Delsarte–Yudin and Cohn–Woo three-point bounds for 30 particles on the sphere S¹² with the logarithmic repulsion −ln r

N = 30 classical particles lie on the unit sphere in ℝ¹³, and r is the chord between two. The energy E sums −ln r over all 435 pairs, and E₀ is its minimum.

Bounds are rounded outwards (lower ones down, upper ones up). The percentages that pairs and triples leave or close come from the printed bounds, and shares of the slack are rounded so that they add up.

With t = x·y = 1 − r²/2, a pair has f(t) = −½ ln(2 − 2t). The zonal polynomials of S¹² are P₁ = t, P₂ = (13t² − 1)/12, P₃ = (5t³ − t)/4, P₄ = (85t⁴ − 30t² + 1)/56, … By the addition theorem, each structure factor S_k = 1 + (1/15) Σ_pairs P_k(t) is a sum of squares. For h = Σ c_k P_k,
E = 450 c₀ − 15 h(1) + Σ_pairs (f − h) + 15 Σ_(k≥1) c_k S_k,
so E₀ ≥ 450 c₀ − 15 h(1) if h ≤ f and c₁, c₂, … ≥ 0.

Where should h touch f? The uniform moments are ⟨t^j⟩ = 0, 1/13, 0, 1/65, … If S₁ to S_m vanished, a particle's 29 partners would have Σ t^j = 30⟨t^j⟩ − 1 = −1, 17/13, −1, −7/13, … up to j = m. Rule m, the Gauss or Radau quadrature for these sums, puts w partners at each root t of a polynomial. As f's derivatives are nonnegative, its Hermite interpolant there is an h ≤ f. Each has c_k ≥ 0, and proves E₀ ≥ 15 Σ w f. The last column is the rule's own 1 + Σ w P_(m+1)(t), which no real configuration can make negative. All entries are calculated from the unrounded t and w.
m | polynomial | t (w) | f(t) | lower bound | S_(m+1)
1 | 29t + 1 | −1/29 (29) | −0.3635 | −158.14 | −1.4
2 | (t + 1)(91t − 1) | −1 (1.3), 0.011 (27.7) | −0.6931, −0.3410 | −155.246 | −0.38
3 | 52t² + 39t − 1 | −0.775 (2.15), 0.025 (26.85) | −0.6334, −0.3340 | −154.953 | 2.0
At m = 4, the rule has a root outside (−1, 1). Rule 3 has S₅ = 0.77, S₆ = 0.99, S₇ = 0.94, S₈ = 1.0, S₉ = 1.0, and nothing negative up to k = 16, so by duality those degrees add nothing.

For an explicit h of degree 3, round the nodes to −0.8, −0.8, 0, 0 (doubled where h is tangent). Calculated unrounded and shown to 5 decimals, f's divided differences are
order 0: −0.64047, −0.64047, −0.34657, −0.34657
order 1: 0.27778, 0.36737, 0.5
order 2: 0.11199, 0.16579
order 3: 0.06726
h = −0.64047 + 0.27778(t + 0.8) + 0.11199(t + 0.8)² + 0.06726(t + 0.8)²t
= −0.34657 + 0.5t + 0.2196t² + 0.06726t³
= −0.32968 + 0.51345 P₁ + 0.20271 P₂ + 0.05381 P₃.
Here f − h = (t + 0.8)²t² f⁽⁴⁾(ξ)/24 ≥ 0, h(1) = 0.4403 and E₀ ≥ −154.97.

Could real particles follow rule 3? Call its shells A, B. The polynomials ℓ_a = Σ ℓ_ak P_k that are 1 on shell a and 0 on the others are 0.031 − 1.2506 P₁, 0.969 + 1.2506 P₁. Sums of their products would be uniform averages, so a pair in shell c, at t, would carry 30 Σ ℓ_ak ℓ_bk P_k(t)/n_k − ℓ_a(1)δ_bc − ℓ_b(1)δ_ac triangles with the other sides a and b, where n_k = 1, 13 counts harmonics. The table uses the unrounded t and ℓ.
ab on c | Gram determinant | count
AA on A | −1.731 | −0.328
AB on A | −0.172 | 1.479
BB on A | 0.397 | 25.37
AA on B | −0.172 | 0.118
AB on B | 0.397 | 2.032
BB on B | 0.998 | 23.817
The count is negative for AA on A. The count is positive, although a negative determinant forbids the triangle, for AB on A and AA on B. About one particle, each of its B partners would see others at azimuthal cosines −0.776 (×2.032), 0.024 (×23.817), so (from the unrounded values) their structure factors on S¹¹ would start 0, 0, 0.06, 1.97, 0.81, 0.94.

For three distinct particles x, y, z let u = x·y, v = x·z, p = y·z − uv and q = (1 − u²)(1 − v²). The zonal polynomials of the azimuths about x become Q₀ = 1, Q₁ = p, Q₂ = (12p² − q)/11, Q₃ = (14p³ − 3pq)/11, Q₄ = (224p⁴ − 84p²q + 3q²)/143, Q₅ = (288p⁵ − 160p³q + 15pq²)/143, … Averaged over triples, M_k[i, j] = 28⟨u^i v^j Q_k⟩ + ⟨u^(i+j) (1 − u²)^k⟩ is positive semidefinite, by the same addition theorem, and the Gram determinant requires q ≥ p². A semidefinite program adds this up to total degree D, and interval arithmetic verifies its bound.
D | moments | nearest shells t (w) with w > 0.06, uncertified | lower bound | seconds
6 | 22 | −1 (0.4), −0.69 (1.8), 0.02 (26.5), 0.27 (0.3) | −154.915 | 0.3
8 | 40 | −1 (0.1), −0.86 (1.4), −0.12 (6.7), 0.05 (20.7), 0.45 (0.1) | −154.8320 | 0.9
10 | 66 | −1 (0.5), −0.8 (0.9), −0.33 (0.5), −0.02 (22.3), 0.17 (4.8) | −154.8165 | 0.96
12 | 101 | …, −0.77 (0.8), −0.09 (6.5), 0.03 (19.7), 0.27 (1.3), 0.37 (0.1) | −154.8084 | 1.2
14 | 146 | −1 (0.4), −0.81 (1.2), 6×10⁻⁵ (26.1), 0.31 (1.2) | −154.8073 | 8.8
16 | 203 | −1 (0.4), −0.81 (1.2), 1×10⁻⁵ (26.1), 0.31 (1.2) | no gain | 26

The best of 1000 numerical descents has, numerically, the same distances around every particle. Its pairs lie at t = −1 (×15), −0.153 (×60), −0.078 (×150), 0.078 (×150), 0.153 (×60), where f = −0.6931, −0.4177, −0.3840, −0.3061, −0.2637 (at the unrounded t). Its verified energy gives −154.8073 ≤ E₀ ≤ −154.7945. Random positions average −141.32, so the correlation energy (the amount that the upper bound saves) is 13.47. Pairs alone leave 1.2% of the correlation energy. Triples close 24.0% of that at D = 6, 76.3% at D = 8, 86.1% at D = 10, 91.2% at D = 12, 91.9% at D = 14 and 91.9% at D = 16, leaving 0.095%.

At D = 8 the gain over pairs (uncertified) falls to 62% without M₀, 26% without M₁ and 55% without M₂. It stays above 95% without any one of q ≥ p², M₃ and M₄. At D = 16, S₁ to S₅ are 0, 0.0034, 0, 2.2, 0.37 in the relaxed optimum (where 0 means under 10⁻⁴) and 0, 2.4×10⁻⁵, 0, 2.3, 0 in the trial. On the trial, the certificate's slack comes from penalized triangles (67%), M₃ (19%), M₀ (12%) and smaller terms (2%). No pair's slack can exceed the gap, so interval bounds on it show that a ground state has every r ≥ 0.42.